Three qubits on a triangle with ZZ coupling, and one mode with transverse coupling

With Pauli matrices X, Y, Z and an untruncated oscillator a, in units of a's quantum,
H = Z₁ + Z₂ + 2Z₃ + Z₁Z₂ + Z₁Z₃ + Z₂Z₃ + a†a + 0.5(X₁ + X₂ + X₃)(a + a†).
Bound the ground energy E from below, by sums of squares and by constraints on the ground state's moments.

Bounds are rounded outwards (lower ones down, upper ones up). Gaps and percentages come from the printed numbers, unless stated otherwise.

H is real and commutes with Z₁Z₂Z₃(−1)^(a†a) and the relabelling (2 → 1, 1 → 2). A Ritz state with up to 16 quanta gives E ≤ −3.68597, which is S ≈ 0.686 below the uncoupled level at −3.000. Dropping the square A†A with A = 0.5(X₁ + X₂ + X₃) + a leaves −0.75 + Z₁ + Z₂ + 2Z₃ − 0.5(X₁X₂ + X₁X₃ + X₂X₃) + Z₁Z₂ + Z₁Z₃ + Z₂Z₃, so E ≥ −4.4976, a gap of 1.2 S.

Any other squares A†A may be dropped too, if what remains acts on the qubits alone. Letting A combine a, a† and qubit operators of the same symmetry gives −3.8284, closing 82% of that gap. Further terms in A, the best pair first, with the runners-up in brackets:
Y₁Y₂a and Y₁Y₂a†: −3.7341, 94% closed (in their place, the pair with Z₁Z₂a would reach about −3.7346 and that with Y₁Y₂Z₃a −3.7392).

Pruned and rounded, such a certificate is H = R + Σ Qᵢⱼvᵢ†vⱼ, with Q positive semidefinite and given by its lower triangle:
v = (X₁ + X₂, X₃, iY₃, i(Y₁Z₂ + Z₁Y₂), iX₁X₂Y₃, Y₁Y₂X₃, a, a†),
Q = [0.258; 0.211, 0.501; −0.096, −0.228, 0.105; −0.082, −0.194, 0.089, 0.076; −0.08, −0.19, 0.087, 0.074, 0.073; 0.02, −0.125, 0.057, 0.048, 0.047, 0.063; 0.455, 0.25, −0.114, −0.097, −0.095, 0.088, 0.852; 0.045, 0.25, −0.114, −0.097, −0.095, −0.088, 0, 0.148].
Expanding reproduces H's terms with oscillators, here up to adjoints and relabelling:
X₁a: 0.455 + 0.045 = 0.5
X₃a: 0.25 + 0.25 = 0.5
a†a: 0.852 + 0.148 = 1
iY₃a: 0.114 − 0.114 = 0
iY₁Z₂a: 0.097 − 0.097 = 0
iX₁X₂Y₃a: 0.095 − 0.095 = 0
Y₁Y₂X₃a: 0.088 − 0.088 = 0
What remains is R = −1.558 + Z₁ + Z₂ + 1.544Z₃ − 0.842X₁X₂ + 0.578Y₁Y₂ + 0.672Z₁Z₂ − 0.326(X₁X₃ + X₂X₃) + Z₁Z₃ + Z₂Z₃ − 0.38X₁X₂Z₃ + 0.114Y₁Y₂Z₃ − 0.326(Y₁Z₂Y₃ + Z₁Y₂Y₃) − 0.094Z₁Z₂Z₃, whose lowest eigenvalue gives E ≥ −3.879. This short version closes 76% of the first gap.

Allowing every A that is linear in the oscillator is the same as minimizing ⟨H⟩ over moments of degree 2 with all ⟨A†A⟩ ≥ 0, and gives −3.7101. An eigenstate also has ⟨[H, O]⟩ = 0, which that optimum violates. Of the most violated cases, these four gain most, with shares from unrounded bounds:
[H, X₁Z₃a] = −0.5Z₃ − 0.5iX₁Y₃ − 0.5X₁X₂Z₃ + 2iY₁a − X₁Z₃a + 2iY₁Z₃a + 2iY₁Z₂Z₃a − i(X₁Y₃a² + X₁Y₃a†a) has the mean −0.31. Imposed alone, it closes 53% of what is left.
[H, X₁X₃a²] = −X₁a − X₃a − X₁X₂X₃a − 2X₁X₃a² + 4iX₁Y₃a² + 2iY₁X₃a² + 2i(X₁Z₂Y₃a² + Y₁Z₂X₃a²) has the mean 0.88. Imposed alone, it closes 35% of what is left.
[H, Z₁Z₂X₃a] = −0.5Z₁Z₂ − 0.5i(Y₁Z₂X₃ + Z₁Y₂X₃) + 2i(Z₁Y₃a + Z₂Y₃a) − Z₁Z₂X₃a + 4iZ₁Z₂Y₃a − i(Y₁Z₂X₃a² + Y₁Z₂X₃a†a + Z₁Y₂X₃a² + Z₁Y₂X₃a†a) has the mean −0.33. Imposed alone, it closes 32% of what is left.
[H, Y₁Y₂X₃a] = −0.5Y₁Y₂ + 0.5i(Y₁Z₂X₃ + Z₁Y₂X₃) − 2i(X₁Y₂X₃a + Y₁X₂X₃a) − Y₁Y₂X₃a + 4iY₁Y₂Y₃a + i(Y₁Z₂X₃a² + Y₁Z₂X₃a†a + Z₁Y₂X₃a² + Z₁Y₂X₃a†a) has the mean 0.34. Imposed alone, it closes 31% of what is left.
A ground state has ⟨O†[H, O]⟩ ≥ 0 as well, since O cannot lower its energy. One case limits the fourth moment:
O = a²: ⟨X₁a†²a + X₂a†²a + X₃a†²a + 2a†²a²⟩ ≤ 0.

In the table O runs over the products whose commutator fits the degree, and ⟨Oᵢ†[H, Oⱼ]⟩ is a positive matrix. A row keeps the bound from a subset of its constraints if that came out higher.
constraints | moments | lower bound | gap/S | time
degree 2: squares | 67 | −3.7101 | 0.035 | 20 ms
and [H, O] | 67 | −3.68656 | 8.6e-4 | 20 ms
and O†[H, O] | 67 | −3.68656* | 8.6e-4 | 0.1 s
degree 4: squares alone | 161 | −3.7101 | 0.035 | 0.1 s
and O†[H, O] for O = a² | 161 | −3.6908 | 0.0070 | 70 ms
and [H, O] | 161 | −3.68624 | 3.9e-4 | 0.1 s
and O†[H, O] | 161 | −3.68624* | 3.9e-4 | 2 s
*Proved, but the solver was too inaccurate to tell whether these constraints give more.
Squares of degree 4 alone gain nothing, as their quartic terms cannot cancel. The solver's residuals are bounded with the ground state's ‖aᵏψ‖ ≤ 1.5ᵏ, which follows from taking those powers for O. Maximizing ⟨H⟩ under the last row's constraints gives E ≤ −3.68553 with no trial state.

With ⟨H⟩ held below the Ritz bound, the sixth row encloses these moments of the equal mixture of ground states:
moment | first row's optimum (uncertified) | proved
⟨Z₁⟩ | −0.065 | [−0.0552, −0.0544]
⟨Z₃⟩ | −0.812 | [−0.833, −0.831]
⟨Z₁Z₂⟩ | −0.466 | [−0.498, −0.492]
⟨Z₁Z₃⟩ | −0.016 | [−0.0086, −0.0081]
⟨X₁a⟩ | −1.000 | [−0.916, −0.906]
⟨X₃a⟩ | −0.630 | [−0.601, −0.593]
⟨a²⟩ | 1.315 | [1.20, 1.22]
⟨a†a⟩ | 1.172 | [1.01, 1.03]